The quadrupole moment Θ_xx of F₂CC from density matrices under an energy cap

F₂CC is planar (yz), with C–C′ in that order along the twofold axis z. It has C–F = 1.31 Å, C–C′ = 1.35 Å and ∠FCC′ = 123°. Ĥ is the Coulomb Hamiltonian of 8 electrons (22 more are frozen) in 8 orbitals: 1a₂² 4b₂² 8a₁² 2b₁² of Hartree–Fock (RHF) in cc-pVDZ, and the lowest 4 of the 5 virtual combinations closest to the STO-3G space. Its rounded integrals define a finite-basis problem, not the continuum one. Energies are in mEh, with totals counted from E(RHF) = −274.447 Eh. The Fock levels are 1a₂ −723 (100% on F), 4b₂ −700 (100% on F), 8a₁ −494 (89% on C′), 2b₁ −414 (54% on C′), 5b₂ 93 (87% on C′), 3b₁ 229 (48% on C), 9a₁ 460 (59% on C) and 6b₂ 617 (61% on C). Percentages are uncertified weights of orbitals on sets of like atoms and, below, of vectors in excitations i → a of the RHF determinant (only the largest are listed).

ψ is the lowest of 468 ¹A₁ states (in C₂v), and A is the quadrupole moment Θ_xx, ½Σq(3x² − r²) over all charges q, about the centre of nuclear charge (in ea₀²). Operators are projected on these states. Enclose ⟨A⟩ in ψ by semidefinite programs over the 319 elements of the one- and two-electron density matrices, given the electron number N, the spin S and an upper bound U on the energy. Bounds are rounded outwards. Widths are taken from the printed bounds; other table entries, intermediate steps and diagnostics use unrounded values.

The one-electron matrix of A has the rounded eigenvalues −0.42, 0.94, 1.14, 2.05, 2.79, 3.04, 4.68, 6.04, and the nuclei and frozen electrons add −22.46. Filling the unrounded ones from either end with 4 pairs gives A₋ = −15.1 ≤ A ≤ A₊ = 10.7. Shell by shell, RHF gives −22.457 (nuclei and frozen electrons) + 2×2.048 (1a₂) + 2×3.043 (4b₂) + 2×5.966 (8a₁) + 2×0.930 (2b₁) ≈ 1.52. Every state has ⟨O†O⟩ ≥ 0 for O ~ aa (D), a†a† (Q) and a†a (G), and ⟨O†O + OO†⟩ ≥ 0 for aaa (T1) and a†aa (T2). For O ~ a†a that keep its spin and spatial symmetry, the eigenstate ψ also obeys 5 Brillouin equations ⟨[Ĥ, O]⟩ = 0 (B) and, being the lowest, stability, ⟨[O†, [Ĥ, O]]⟩ ≥ 0 (St). So ⟨A⟩ lies between the extremes of A over all density matrices that pass these tests and have ⟨Ĥ⟩ ≤ U; no gap is needed. With U = −40.97, from full CI, verified dual solutions give these intervals, whose widths are in units of 0.114, the distance from RHF's 1.519 to the uncertified true 1.405:
conditions | largest block | seconds | energy ≥ | ⟨A⟩ | width
D and occupations ≤ 2 | 13 | 0.47 | −3518 | [−10.7, 10.1] | 180
DQ | 13 | 0.44 | −627 | [−4.6, 5.8] | 91
DQG | 18 | 1.2 | −45.3 | [0.99, 1.80] | 7.1
DQG + B | 18 | 1.1 | −45.3 | [1.19, 1.63] | 3.9
DQG + T1 + T2 | 132 | 28 | −41.11 | [1.33, 1.48] | 1.3
DQG + T1 + T2 + B | 132 | 28 | −41.11 | [1.377, 1.430] | 0.46

B removes 46% of the DQG width. It cannot raise the energy bound, since the relaxed set is closed under orbital rotations. T1 and T2 take the distance from that bound to U from 4.33 to 0.14, for which a square-root law predicts a width of 0.81×√(0.14/4.33) ≈ 0.15; it is 0.15. Keeping occupations between 0 and 2, DQG + B gives [1.0, 2.1] without D, [1.10, 1.87] without Q and [−4.2, 5.3] without G.

On states of this N and S, with the squares O†O sorted by O's spin, the DQG certificates read, with rounded multipliers, A − 0.99 ⪰ 0.0469(U − Ĥ) + squares, whose mean in ψ includes 57% from singlet G, 21% from singlet D and 11% from triplet G; and 1.80 − A ⪰ 0.0496(U − Ĥ) + squares, whose mean in ψ includes 54% from singlet G, 15% from singlet D and 12% from triplet G. DQG's extreme one-electron density matrices (uncertified) differ most in:
element | of A | at the minimum | in ψ | at the maximum
2b₁–3b₁ | 1.58 | −0.098 | −0.011 | 0.074
8a₁–9a₁ | 0.6 | −0.071 | −0.025 | −0.010
8a₁ | 5.97 | 1.913 | 1.951 | 1.960
2b₁ | 0.93 | 1.925 | 1.931 | 1.902
The minimum has |⟨[Ĥ, O]⟩| = 120 for the rotation of 2b₁ into 3b₁, and a violated doublet T2 condition, led by a†(8a₁) a(3b₁) a(2b₁). The maximum has |⟨[Ĥ, O]⟩| = 120 for the rotation of 2b₁ into 3b₁, and a violated doublet T2 condition, led by a†(3b₁) a(2b₁) a(3b₁).

Looser caps give these intervals, beside the extremes over genuine states under the same cap:
cap U | all ¹A₁ states (uncertified) | DQG | DQG + B | DQG + B + St
none | – | [−15.1, 10.7] | [−14.4, 10.0] | [−9.0, 7.3]
0 (RHF) | [0.2, 2.7] | [0.0, 3.1] | [0.5, 2.9] | [0.5, 2.9]
−39.6 (CISD) | [1.19, 1.62] | [0.93, 1.86] | [1.16, 1.67] | [1.16, 1.67]
−40.97 (full CI) | [1.396, 1.413] | [0.99, 1.80] | [1.19, 1.63] | [1.19, 1.63]

With no cap, B and St leave 63% of DQG's interval, and B alone 95%. The RHF value, 1.5188, is first excluded by DQG + T1 + T2, and DQG + T1 + T2 + B proves that correlation in this space lowers ⟨A⟩ by 0.088 to 0.142 ea₀². ⟨A⟩ is positive, as DQG is the first to prove.